A one-dimensional cluster A₂B₂ with contact forces

The real line holds two bosons A of mass 4 and two bosons B of mass 1. H = Σpᵢ²/2mᵢ + Σgᵢⱼδ(xᵢ − xⱼ) over six pairs (ħ = 1), where g(AA) = 2, g(AB) = −4 and g(BB) = −1. Is A₂B₂ stable, and where is the bottom E of its spectrum?

Decimal bounds, including those on the margin of stability, are rounded outwards (lower ones down, upper ones up). Percentages come from the printed bounds.

A pair of reduced mass μ has the cusp exp(−κ|x|), with κ = −μg: κ(AA) = −2 × 2 = −4, κ(AB) = 4 × 4/5 = 16/5 and κ(BB) = 1 × 1/2 = 1/2. So AB is bound at −½ × 16/5 × 4 = −32/5 and B₂ is bound at −½ × 1/2 × 1 = −1/4.

Hall–Post: the internal kinetic energy is the sum of the pairs' relative ones with weights (mᵢ + mⱼ)/10, and each weight divides that pair's energy. Dropping the AA repulsion leaves E ≥ −4 × (32/5)/(1/2) − (1/4)/(1/5) = −1049/20 = −52.4500.

Barta: E is at least the least Hψ/ψ of any positive ψ. The product ψ of the six cusps cancels every δ, and decays in each gap at the rate a = Σκ of the pairs spanning it. With vᵢ = −∂ᵢ ln ψ/mᵢ, the four orderings up to reflection have
ordering | a | v | Hψ/ψ = −Σ½mv² | probability
AABB | 12/5, 64/5, 69/10 | −3/5, −13/5, 59/10, 69/10 | −18/25 − 338/25 − 3481/200 − 4761/200 = −1109/20 | 0.0798
ABAB | 12/5, 29/10, 69/10 | −3/5, −1/2, −1, 69/10 | −18/25 − 1/8 − 2 − 4761/200 = −533/20 | 0.3524
ABBA | 12/5, 29/10, 12/5 | −3/5, −1/2, 1/2, 3/5 | −18/25 − 1/8 − 1/8 − 18/25 = −169/100 | 0.5065
BAAB | 69/10, 29/10, 69/10 | −69/10, 1, −1, 69/10 | −4761/200 − 2 − 2 − 4761/200 = −5161/100 | 0.0613
The least value, in AABB, proves E ≥ −1109/20 = −55.4500. The probabilities go as 1/Πa, halved for ABBA and BAAB with no separate mirror image, and averaging with their unrounded values gives E ≤ −17.8359.

The v need not be a gradient. Squaring ∂ᵢ + mᵢvᵢ proves E ≥ −max Σ½mv² whenever the separation speeds of two neighbours, before and after their exchange, add up to at least −2g: −4 for AA, 8 for AB and 2 for BB. The optimum rounds to this, with v reversed and negated in mirror images.
ordering | v | Σ½mv²
AABB | −0.2, −2.2, 4.3, 5.3 | 33.05
ABAB | −2.28, −0.67, 0.83, 6.47 | 32.9295
ABBA | −2.86, −0.5, 0.5, 2.86 | 32.9684
BAAB | −5.39, 1, −1, 5.39 | 33.0521
In AABB, for instance, AA has 2 × (−2) = −4, AB has 6.5 + 1.5 = 8 with ABAB and BB has 2 × 1 = 2. Hence E ≥ −33.0521.

For an upper bound, let the rate in a gap depend freely on the two groups that it separates: a = 6.4 for A–AB₂, 6.2 for B–A₂B, 11.5 for A₂–B₂ and 6.7 for AB–AB.
ordering | probability, rounded to sum to 1 | v | Σ½mv² | contacts Σga
AABB | 0.2256 | −1.6, −1.275, 5.3, 6.2 | 41.64 | 12.8 − 46 − 6.2 = −39.4
ABAB | 0.3871 | −1.6, −0.3, 0.125, 6.2 | 24.42 | −25.6 − 26.8 − 24.8 = −77.2
ABBA | 0.1875 | −1.6, −0.3, 0.3, 1.6 | 10.33 | −25.6 − 6.7 − 25.6 = −57.9
BAAB | 0.1998 | −6.2, −0.125, 0.125, 6.2 | 38.50 | −24.8 + 13.4 − 24.8 = −36.2
The unrounded entries give E ≤ −28.3898, and sums of 3, 8 and 24 such functions, with identical particles told apart and then symmetrized, give −29.1457, −29.5520 and −29.6654 (1.2 s).

Against E ≤ −29.6654, relative gaps are 77% for Hall–Post, 87% for Barta and 11% for the unrounded v, whose bound is −33.0051 (9 ms). Dropping the AA repulsion lowers that to −37.028. Uncertified, the optimum's multipliers (and the trial state) give probability 0.317 (0.391) to ABAB, 0.324 (0.253) to AABB and 0.269 (0.208) to BAAB, the trial state's three likeliest orderings, while ⟨δ⟩ is 0.63 (2.31) for AA, 4.03 (3.83) for AB and 2.79 (2.71) for BB.

The same bound on the fragments gives thresholds of at least −14.7768 for B + A₂B, at least −14.7354 for A + AB₂, −64/5 for AB + AB and −1/4 for A₂ + B₂. So A₂B₂ is stable, by at least 14.8886, or about 50% of |E|.